Density-matrix bounds for singlet H₂AlCH as the Al–C bond stretches, (4e, 5o)

The model geometry, chosen for the singlet, is planar C2v, with these bond lengths in Å: Al–C 1.85; C–H1 1.09; Al–H2, Al–H3 1.59. Angles: Al–C–H1 180°, H2–Al–C 115°. From there Al–C is set to r = 1.6, 1.85, 2.2, 2.7, 3.1, 3.7 and 4.6 Å, the pieces moving rigidly. At each point H is the Coulomb Hamiltonian of 4 electrons in the 5 natural orbitals of a ¹A₁ CASSCF/cc-pVDZ solution, with 9 inner orbitals (6 a₁, 1 b₁, 2 b₂) kept full. This finite model is defined by its integrals in double precision, and its lower bounds say nothing about the continuum.

Orbitals at 1.85 Å (C2v labels; main atomic weights):
1 (b₁): π(Al–C); C 2p 81%, Al 3p 17%
2 (a₁): σ(Al–C); C 2s 43%, C 2p 30%
3 (b₁): π*(Al–C); Al 3p 49%, C 2p 16%, non-valence 35%
4 (b₂): C 2p
5 (a₁): σ*(Al–C); Al 3p 31%, Al 3s 27%, C 2s 15%, non-valence 16%

E(r) is H's lowest singlet eigenvalue, in millihartree (mEh) from −281.373 hartree. The correlation energy will mean its depth below the restricted Hartree–Fock solution of H that is reached from Φ, the closed-shell determinant of these orbitals with most weight in that state. How do the lower bounds hold up along this path, and do MP2 or coupled cluster fall below them?

Energy bounds are rounded outwards (lower ones down, upper ones up), and MP2, CCSD and CCSD(T) energies towards E. The bounds' gaps, and the percentages that follow, come from the printed numbers, and are rounded up where marked ≤.

⟨H⟩ is linear in the one- and two-electron density matrices (the moments), so its minimum under conditions that every state obeys is a lower bound, here certified in interval arithmetic. The minimizing moments are called the optimum. With annihilators a, occupations n = a†a and their total N, ⟨B†B⟩ ≥ 0 for any linear combination B of monomials aa (D), a†a† (Q) or a†a (G). For aaa (T1) or a†aa (T2), the three-electron terms cancel in ⟨B†B + BB†⟩ ≥ 0. The moments are spin-invariant, and obey the sum rules ⟨X(N − 4)⟩ = ⟨XS_z⟩ = 0 for X = 1 or a†a.

Full CI gives the trial state Ψ (¹A₁), which is numerically exact, so the gaps below are the lower bounds' own slack.
r | natural occupations | weight of Φ | correlation energy | E ≤
1.6 Å | 1.97 1.96 0.03 0.03 0.01 | 0.97 | 46.2 | −4.392
1.85 Å | 1.96 1.96 0.03 0.03 0.02 | 0.96 | 49.7 | −50.153
2.2 Å | 1.95 1.95 0.05 0.03 0.03 | 0.95 | 55.8 | −28.959
2.7 Å | 1.93 1.92 0.07 0.04 0.03 | 0.93 | 65.6 | 37.824
3.1 Å | 1.93 1.71 0.29 0.04 0.03 | 0.82 | 86.1 | 83.098
3.7 Å | 1.94 1.19 0.81 0.05 0.01 | 0.58 | 139 | 103.540
4.6 Å | 1.94 1.05 0.95 0.06 0.01 | 0.51 | 173 | 110.426

Lower bounds, with each gap as a share of the correlation energy:
r | DQ | DQG | DQG+T1 | DQG+T1+T2
1.6 Å | −73.9 (150%) | −6.87 (5.4%) | −5.070 (1.5%) | −4.437 (0.097%)
1.85 Å | −129.4 (159%) | −53.44 (6.6%) | −51.022 (1.7%) | −50.221 (0.14%)
2.2 Å | −127.2 (176%) | −33.58 (8.3%) | −30.210 (2.2%) | −29.098 (0.25%)
2.7 Å | −87.1 (190%) | 30.86 (11%) | 35.65 (3.3%) | 37.496 (0.50%)
3.1 Å | −39.4 (142%) | 74.24 (10%) | 79.90 (3.7%) | 82.850 (0.29%)
3.7 Å | 73.5 (22%) | 99.69 (2.8%) | 102.941 (0.43%) | 103.534 (0.0043%)
4.6 Å | 92.58 (10%) | 107.08 (1.9%) | 110.017 (0.24%) | 110.425 (≤ 0.00058%)
mean seconds | 0.05 | 0.08 | 0.1 | 0.3

Next is the DQG optimum, uncertified. An eigenvalue is the least value of a condition's mean square over B with coefficients of norm 1 (– if above −10⁻⁵).
r | DQG gap | largest difference from Ψ's occupations | T1 eigenvalue | T2 eigenvalue | gap closed by T1
1.6 Å | 2.478 | 0.0083 | −0.0051 | −0.0077 | 73%
1.85 Å | 3.287 | 0.012 | −0.0068 | −0.011 | 74%
2.2 Å | 4.621 | 0.018 | −0.010 | −0.016 | 73%
2.7 Å | 6.964 | 0.030 | −0.016 | −0.026 | 69%
3.1 Å | 8.858 | 0.023 | −0.021 | −0.028 | 64%
3.7 Å | 3.85 | 0.017 | −0.013 | −0.020 | 84%
4.6 Å | 3.346 | 0.011 | −0.015 | −0.022 | 88%

At 1.85 Å, Ψ has the leading weights |22000⟩ 0.961, |20020⟩ 0.012, |02200⟩ 0.012 (digits are occupations of that point's natural orbitals, in order). The DQG optimum violates T2, for example on orbitals 2 [σ(Al–C)], 4 [C 2p] and 5 [σ*(Al–C)]. Take B₁ = a†₂↓a₅↑a₄↓ and B₂ = a†₄↑a₅↑a₂↑ (braces are anticommutators).
rounded mean of | Ψ | DQG
{B₁†, B₁} = (1−n₂↓)n₄↓n₅↑ + n₂↓(1−n₄↓)(1−n₅↑) = n₂↓ − n₂↓n₄↓ − n₂↓n₅↑ + n₄↓n₅↑ | 0.9735 | 0.9795
{B₂†, B₂} = n₂↑(1−n₄↑)n₅↑ + (1−n₂↑)n₄↑(1−n₅↑) | 0.0134 | 0.0100
{B₁†, B₂} = [n₅↑ + (1−n₅↑)]a†₄↑a†₄↓a₂↓a₂↑ = a†₄↑a†₄↓a₂↓a₂↑ | −0.1087 | −0.1129
In the last column the cross term's size exceeds the Cauchy–Schwarz limit √(0.9795×0.0100) = 0.0990. For B = B₁ + 7B₂, ⟨B†B + BB†⟩ = 0.9795 + 49×0.0100 − 14×0.1129 = −0.1111, against 0.1083 in Ψ. Alone, this 2×2 block gives E ≥ −52.54, closing 27% of the gap.

That optimum also violates T1, for example on orbitals 2 [σ(Al–C)], 4 [C 2p] and 5 [σ*(Al–C)]. Take B₁ = a₅↑a₄↓a₄↑ and B₂ = a₅↑a₂↓a₂↑.
rounded mean of | Ψ | DQG
{B₁†, B₁} = n₄↑n₄↓n₅↑ + (1−n₄↑)(1−n₄↓)(1−n₅↑) = 1 − n₄↑ − n₄↓ − n₅↑ + n₄↑n₄↓ + n₄↑n₅↑ + n₄↓n₅↑ | 0.9778 | 0.9808
{B₂†, B₂} = n₂↑n₂↓n₅↑ + (1−n₂↑)(1−n₂↓)(1−n₅↑) | 0.0129 | 0.0099
{B₁†, B₂} = [n₅↑ + (1−n₅↑)]a†₄↑a†₄↓a₂↓a₂↑ = a†₄↑a†₄↓a₂↓a₂↑ | −0.1087 | −0.1129
In the last column the cross term's size exceeds the Cauchy–Schwarz limit √(0.9808×0.0099) = 0.0985. For B = B₁ + 7B₂, ⟨B†B + BB†⟩ = 0.9808 + 49×0.0099 − 14×0.1129 = −0.1147, against 0.0881 in Ψ. Alone, this 2×2 block gives E ≥ −52.81, closing 19% of the gap.

At 3.1 Å, where the DQG gap is largest in mEh, Ψ has the leading weights |22000⟩ 0.821, |20200⟩ 0.131, |02020⟩ 0.018. The DQG optimum violates T2, for example on orbitals 1 [on C], 4 [C 2p] and 5 [σ*(Al–C)]. Take B₁ = a†₁↓a₅↑a₄↓ and B₂ = a†₄↑a₅↑a₁↑.
rounded mean of | Ψ | DQG
{B₁†, B₁} = (1−n₁↓)n₄↓n₅↑ + n₁↓(1−n₄↓)(1−n₅↑) = n₁↓ − n₁↓n₄↓ − n₁↓n₅↑ + n₄↓n₅↑ | 0.954 | 0.957
{B₂†, B₂} = n₁↑(1−n₄↑)n₅↑ + (1−n₁↑)n₄↑(1−n₅↑) | 0.025 | 0.023
{B₁†, B₂} = [n₅↑ + (1−n₅↑)]a†₄↑a†₄↓a₁↓a₁↑ = a†₄↑a†₄↓a₁↓a₁↑ | −0.143 | −0.175
In the last column the cross term's size exceeds the Cauchy–Schwarz limit √(0.957×0.023) = 0.148. For B = B₁ + 5B₂, ⟨B†B + BB†⟩ = 0.957 + 25×0.023 − 10×0.175 = −0.218, against 0.149 in Ψ. Alone, this 2×2 block gives E ≥ 75.64, closing 16% of the gap.

That optimum also violates T1, for example on orbitals 1 [on C], 4 [C 2p] and 5 [σ*(Al–C)]. Take B₁ = a₅↑a₄↓a₄↑ and B₂ = a₅↑a₁↓a₁↑.
rounded mean of | Ψ | DQG
{B₁†, B₁} = n₄↑n₄↓n₅↑ + (1−n₄↑)(1−n₄↓)(1−n₅↑) = 1 − n₄↑ − n₄↓ − n₅↑ + n₄↑n₄↓ + n₄↑n₅↑ + n₄↓n₅↑ | 0.962 | 0.960
{B₂†, B₂} = n₁↑n₁↓n₅↑ + (1−n₁↑)(1−n₁↓)(1−n₅↑) | 0.023 | 0.024
{B₁†, B₂} = [n₅↑ + (1−n₅↑)]a†₄↑a†₄↓a₁↓a₁↑ = a†₄↑a†₄↓a₁↓a₁↑ | −0.143 | −0.175
In the last column the cross term's size exceeds the Cauchy–Schwarz limit √(0.960×0.024) = 0.152. For B = B₁ + 5B₂, ⟨B†B + BB†⟩ = 0.960 + 25×0.024 − 10×0.175 = −0.190, against 0.107 in Ψ. Alone, this 2×2 block gives E ≥ 75.17, closing 10% of the gap.

At 4.6 Å, Ψ has the leading weights |22000⟩ 0.507, |20200⟩ 0.458, |02020⟩ 0.014. The DQG optimum violates T2, for example on orbitals 1 [on C], 2 [π(Al–C)] and 3 [π*(Al–C)]. Take B₁ = a†₁↓a₃↑a₁↑ and B₂ = a†₁↓a₂↑a₁↑.
rounded mean of | Ψ | DQG
{B₁†, B₁} = n₁↑(1−n₁↓)n₃↑ + (1−n₁↑)n₁↓(1−n₃↑) = n₁↓ − n₁↑n₁↓ + n₁↑n₃↑ − n₁↓n₃↑ | 0.001 | 0.000
{B₂†, B₂} = n₁↑(1−n₁↓)n₂↑ + (1−n₁↑)n₁↓(1−n₂↑) | 0.001 | 0.000
{B₁†, B₂} = [n₁↑(1−n₁↓) − (1−n₁↑)n₁↓]a†₃↑a₂↑ = (n₁↑ − n₁↓)a†₃↑a₂↑ | 0.000 | 0.007
In the last column B₁ has a mean square of about zero, which by Cauchy–Schwarz leaves no room for such a cross term. For B = B₁ − B₂, ⟨B†B + BB†⟩ = 0.000 + 0.000 − 2×0.007 = −0.014, against 0.002 in Ψ. Alone, this 2×2 block, the better of two tried, gives E ≥ 107.78, closing 21% of the gap.

MP2, CCSD (iterated from the CISD amplitudes) and CCSD(T) are floating-point values for the same H, on the restricted Hartree–Fock solution that Φ relaxes to. A value below a lower bound is marked with the first rung that shows it. Unmarked values lie above E.
r | HOMO–LUMO gap (hartree) | MP2 | CCSD | CCSD(T)
1.6 Å | 0.58 | 9.0 | −4.238 | −4.309
1.85 Å | 0.56 | −35.9 | −49.92 | −50.029
2.2 Å | 0.52 | −13.3 | −28.47 | −28.73
2.7 Å | 0.49 | 55.1 | 39.23 | 38.28
3.1 Å | 0.26 | 113.4 | 87.7 | 81.98 < DQG+T1+T2
3.7 Å | 0.16 | 168.7 | 103.598 | 102.00 < DQG+T1
4.6 Å | 0.12 | 170.6 | 110.21 < DQG+T1+T2 | 109.52 < DQG+T1
CCSD(T) is below this H's exact energy at 3.1 Å, 3.7 Å and 4.6 Å, at 3.7 Å by at least 103.534 − 102.00 = 1.534 mEh (1.1% of the correlation energy). CCSD is below this H's exact energy at 4.6 Å, by at least 110.425 − 110.21 = 0.215 mEh (0.12% of the correlation energy).

One point's lower bound and another's upper bound enclose E(4.6 Å) − E(1.85 Å), which the trial energies put at 160.579.
conditions | at least | at most | width over that
DQG | 107.08 − (−50.153) = 157.233 | 110.426 − (−53.44) = 163.866 | 4.1%
DQG+T1 | 110.017 − (−50.153) = 160.17 | 110.426 − (−51.022) = 161.448 | 0.80%
DQG+T1+T2 | 110.425 − (−50.153) = 160.578 | 110.426 − (−50.221) = 160.647 | 0.043%
DQG proves that 1.85 Å is the lowest of these points in this orbital space, whereas DQ cannot rule out 1.6 Å, 2.2 Å or 2.7 Å.